Effective mass along ∇y from the ground state's density, in an orthorhombic lattice with space group Pmma

In the infinite continuum, H = −∇² + (∇²√ρ)/√ρ has ground state √ρ, where

ρ = 1 + 0.25 C₁ − 0.3 C₂ + 0.4 C₃
C₁ = sin x sin z
C₂ = cos y
C₃ = cos y cos z

The coordinates are the phases of the reciprocal basis vectors, in which ∇² = ∂x² + 1.5∂y² + 0.5∂z². For small k along ∇y the lowest band is φ|k|². Bound φ = m/m*, which is also a mean-field condensate's superfluid fraction at this density.

Bounds are rounded outwards (lower ones down, upper ones up). Percentages come from the printed numbers.

For periodic u, the state √ρ exp(iκ(y + u)) has energy κ²J, where J = ⟨ρ|∇(y + u)|²⟩ is a mean over the cell. The best u is exact to order κ², so φ = min J/1.5. Subdividing the cell proves 0.22 ≤ ρ ≤ 1.78, so φ ≥ 0.22. By Cauchy–Schwarz, any conserved current also gives a lower bound. A uniform one gives φ ≥ 1/⟨1/ρ⟩ ≥ 0.86, and straight streamlines (Leggett) the mean of each line's harmonic mean, φ ≥ 0.90. At fixed y, ρ averages to 1 − 0.3 cos y, so the best u(y) gives the harmonic mean of that, φ ≤ 0.954.

Any u has a residual r = ∇·ρ∇(y + u), and correcting it would lower J by exactly ⟨r (−∇·ρ∇)⁻¹ r⟩. Replacing ρ there by its extremes puts the minimum between J − R/0.22 and J − R/1.78, where R = ⟨r (−∇²)⁻¹ r⟩. These seven waves are needed, with −∇²f = tf:

wave | t | mean square
f₁ = sin y | 1.5 | 1/2
f₂ = sin y cos z | 2 | 1/4
f₃ = sin x sin y sin z | 3 | 1/8
f₄ = sin x sin y sin 2z | 4.5 | 1/8
f₅ = sin 2y | 6 | 1/2
f₆ = sin 2y cos z | 6.5 | 1/4
f₇ = sin 2y cos 2z | 8 | 1/4

∇y·∇C₁ = 0, ∇y·∇C₂ = −1.5 f₁ and ∇y·∇C₃ = −1.5 f₂. So u = 0 has r = 0.45 f₁ − 0.6 f₂ and R = 0.45²×(1/2)/1.5 + 0.6²×(1/4)/2 ≈ 0.1125, giving 0.659 ≤ φ ≤ 0.958, which gains nothing from below. Next vary u in f₁ and f₂.

−∇·(C₁∇f₁) = (3/2) f₃
−∇·(C₂∇f₁) = (3/2) f₅
−∇·(C₃∇f₁) = (3/2) f₆
−∇·(C₁∇f₂) = (5/4) f₄
−∇·(C₂∇f₂) = (7/4) f₆
−∇·(C₃∇f₂) = (3/4) f₅ + f₇

With coefficients c₁ and c₂, J = 1.5 − 0.45 c₁ + 0.3 c₂ + 0.75 c₁² + 0.5 c₂². Near its minimum, u = 0.3 f₁ − 0.3 f₂ has J ≈ 1.3875 and
r = −0.1125 f₃ + 0.09375 f₄ + 0.225 f₅ − 0.3375 f₆ + 0.12 f₇.
Then R ≈ 0.00982 (its largest parts being 45% from f₆, 43% from f₅ and 5.4% from f₃), so 0.895 ≤ φ ≤ 0.922. The best u has the symmetry of ∇y·∇ρ, and all such waves up to a cutoff give:

symmetrized waves in u | J/1.5 ≤ | φ ≥ | φ ≤ | width/(1 − φ) | time
2 with t ≤ 2 | 0.926 | 0.895 | 0.922 | 32% | 1 ms
5 with t ≤ 4.5 | 0.925 | 0.896 | 0.922 | 31% | 5 ms
11 with t ≤ 7 | 0.9182 | 0.9128 | 0.9176 | 5.8% | 0.9 ms
25 with t ≤ 12.5 | 0.9176 | 0.9141 | 0.9172 | 3.7% | 0.9 ms
56 with t ≤ 21.5 | 0.91670 | 0.91619 | 0.91664 | 0.54% | 1 ms
125 with t ≤ 35.5 | 0.916561 | 0.916482 | 0.916551 | 0.083% | 7 ms
277 with t ≤ 60 | 0.9165363 | 0.9165339 | 0.9165360 | 0.0025% | 15 ms

So 1.0910646 ≤ m*/m ≤ 1.0910672. Second order in ρ − 1 gives 1 − 0.1125/1.5, which is provably too high, by about 10% of 1 − φ. Along ∇x, φ lies in [0.9890, 0.9891], so that direction is lighter. Along ∇z, φ lies in [0.9838, 0.9839], so that direction is lighter.

Changing the modulation gives:

ρ | second order | certified φ
1 + 0.125 C₁ − 0.15 C₂ + 0.2 C₃ | 0.9813 | [0.9808, 0.9809]
1 − 0.3 C₂ + 0.4 C₃ | 0.9250 | [0.9174, 0.9175]
1 + 0.25 C₁ + 0.4 C₃ | 0.9700 | [0.9690, 0.9691]
1 + 0.25 C₁ − 0.3 C₂ | 0.9550 | [0.9535, 0.9536]